Stacking of close-packed layers, with J₁, J₂, J₃, J₄, K and L

An infinite stack of close-packed layers has each layer in position A, B or C, unlike the one below. Let σᵢ = +1 if the step to layer i is A→B, B→C or C→A, and −1 otherwise. The energy is the sum over i of w = −J₁σᵢ₋₁σᵢ − J₂σᵢ₋₂σᵢ − J₃σᵢ₋₃σᵢ − J₄σᵢ₋₄σᵢ − Kσᵢ₋₃σᵢ₋₂σᵢ₋₁σᵢ − Lσᵢ₋₄σᵢ₋₃σᵢ₋₁σᵢ. Bound the least energy per layer, E₀, over all sequences, for (J₁, J₂, J₃, J₄, K, L) = (4, −2, −2, −3, −2, −2), (−6, −3, 1, −2, −2, 4) and (−3, −1, 2, 2, −2, −1).

Call a layer h if its two neighbours have the same position, and c otherwise. Then σ changes sign exactly at the h layers, so the letters fix every term. A sequence is a walk v → v′ on 8 states, the last three symbols, and w(x) is the cost of appending x. For any function u, u(v′) − u(v) telescopes, so E₀ ≥ min [w + u(v′) − u(v)] over all steps. Any cycle's mean cost is an upper bound, and the best u reaches the minimum mean cycle.

For (4, −2, −2, −3, −2, −2), no step is cheaper than appending c to hhh, so E₀ ≥ −4 − 2 + 2 − 3 − 2 − 2 = −11. Let fₖ(v) = min [w + fₖ₋₁(v′)], with f₀ = 0, be the least cost of k steps from v.

v | w(c) | w(h) | f₁ | f₂ | f₃ | f₄
ccc | 7 | −7 | −7 | −14 | −21 | −24
cch | −7 | 7 | −7 | −14 | −17 | −24
chc | −7 | 7 | −7 | −10 | −17 | −24
chh | −1 | 1 | −1 | −10 | −15 | −18
hcc | −3 | 3 | −3 | −10 | −17 | −24
hch | −5 | 5 | −5 | −12 | −15 | −22
hhc | −5 | 5 | −5 | −8 | −15 | −22
hhh | −11 | 11 | −11 | −16 | −19 | −26

Cutting the walk into free pieces of k steps gives E₀ ≥ min fₖ/k = −11, −8, −7, −13/2. Karp's algorithm finds the cycle (ccch) = 8H, which gives E₀ ≤ −6, leaving gaps of 29%, 12%, 5.9%, 2.9%. Gaps are relative to the full range of the energy per layer, from the minimum to the maximum mean cycle, 17. Take u = min [fₖ + 6k] over k = 0 to 4. Then no excess Δ = w + u(v′) − u(v) + 6 is negative:

v | u | Δ(c) | Δ(h)
ccc | −3 | 13 | 0
cch | −2 | 0 | 15
chc | −1 | 0 | 14
chh | 0 | 5 | 2
hcc | 0 | 0 | 7
hch | 0 | 0 | 11
hhc | 0 | 1 | 11
hhh | −5 | 0 | 17

Δ vanishes along cch → chc → hcc → ccc → cch, which repeats (ccch), the polytype 8H with layers ABCABACB, so E₀ = (J₃ + 2J₄ − J₁)/2 = −6. No other cycle ties. A cheapest fault, …(ccch) cch (ccch)…, pays 7 on hcc → cch. Now vary J₂ alone. As E₀ is concave, certificates at the crossings and limits (not shown) prove the whole table.

a ground state | E₀ | range
(ch) = 4H | 3 + J₂ | J₂ ≤ −9
(ccch) = 8H | −6 | −9 ≤ J₂ ≤ 7
(ccchhh) = 12H | (−11 − J₂)/3 | 7 ≤ J₂ ≤ 13
(c) = 3C | 5 − J₂ | J₂ ≥ 13

For (−6, −3, 1, −2, −2, 4), no step is cheaper than appending h to hhc, so E₀ ≥ −6 − 3 − 1 − 2 + 2 − 4 = −14.

v | w(c) | w(h) | f₁ | f₂ | f₃ | f₄
ccc | 8 | −8 | −8 | −8 | −10 | −24
cch | 0 | 0 | 0 | −2 | −16 | −28
chc | 2 | −2 | −2 | −14 | −16 | −30
chh | −2 | 2 | −2 | −16 | −28 | −30
hcc | 12 | −12 | −12 | −12 | −14 | −28
hch | 12 | −12 | −12 | −14 | −28 | −40
hhc | 14 | −14 | −14 | −26 | −28 | −42
hhh | 2 | −2 | −2 | −12 | −24 | −26

So E₀ ≥ min fₖ/k = −14, −13, −28/3, −21/2. Karp's algorithm finds the cycle (chh) = 9R, which gives E₀ ≤ −28/3, leaving gaps of 27%, 21%, 0, 6.7%. Gaps are relative to the full range, 52/3. Take u = min [fₖ + (28/3)k] over k = 0 to 4. Then no excess Δ = w + u(v′) − u(v) + 28/3 is negative:

v | u | Δ(c) | Δ(h)
ccc | 0 | 52/3 | 4/3
cch | 0 | 28/3 | 28/3
chc | 0 | 26/3 | 14/3
chh | 0 | 0 | 34/3
hcc | −8/3 | 24 | 0
hch | −8/3 | 24 | 0
hhc | −22/3 | 28 | 0
hhh | 0 | 4 | 22/3

Δ vanishes along chh → hhc → hch → chh, which repeats (chh), the polytype 9R with layers ABCBCACAB, so E₀ = (J₁ + J₂ − 3J₃ + J₄ + K − 3L)/3 = −28/3. No other cycle ties. A cheapest fault, …(chh) hchh (chh)…, pays 34/3 on chh → hhh and 4 on hhh → hhc, or 46/3 in all. Now vary J₂ alone.

a ground state | E₀ | range
(ch) = 4H | 8 + J₂ | J₂ ≤ −49/2
(chh) = 9R | (J₂ − 25)/3 | −49/2 ≤ J₂ ≤ 5/2
(h) = 2H | −5 − J₂ | J₂ ≥ 5/2

For (−3, −1, 2, 2, −2, −1), no step is cheaper than appending h to cch, so E₀ ≥ −3 + 1 − 2 − 2 − 2 − 1 = −9.

v | w(c) | w(h) | f₁ | f₂ | f₃ | f₄
ccc | 3 | −3 | −3 | −12 | −15 | −16
cch | 9 | −9 | −9 | −12 | −13 | −16
chc | 7 | −7 | −7 | −10 | −13 | −14
chh | −3 | 3 | −3 | −4 | −7 | −16
hcc | 5 | −5 | −5 | −14 | −17 | −18
hch | 3 | −3 | −3 | −6 | −7 | −10
hhc | 1 | −1 | −1 | −4 | −13 | −16
hhh | −1 | 1 | −1 | −2 | −5 | −14

So E₀ ≥ min fₖ/k = −9, −7, −17/3, −9/2. Karp's algorithm finds the cycle (cchh) = 12R, which gives E₀ ≤ −4, leaving gaps of 59%, 35%, 20%, 5.9%. Gaps are relative to the full range, 17/2. Take u = min [fₖ + 4k] over k = 0 to 4. Then no excess Δ = w + u(v′) − u(v) + 4 is negative:

v | u | Δ(c) | Δ(h)
ccc | −4 | 7 | 0
cch | −5 | 15 | 0
chc | −3 | 8 | 0
chh | 0 | 0 | 7
hcc | −6 | 11 | 0
hch | 0 | 4 | 1
hhc | −1 | 0 | 4
hhh | 0 | 2 | 5

Δ vanishes along chh → hhc → hcc → cch → chh, which repeats (cchh), the polytype 12R with layers ABCACABCBCAB, so E₀ = K − J₄ = −4. No other cycle ties. A cheapest fault, …(cchh) chh (cchh)…, pays 4 on hhc → hch and 1 on hch → chh, or 5 in all. Now vary J₂ alone.

a ground state | E₀ | range
(ch) = 4H | J₂ − 1 | J₂ ≤ −3
(cchh) = 12R | −4 | −3 ≤ J₂ ≤ 4
(h) = 2H | −J₂ | J₂ ≥ 4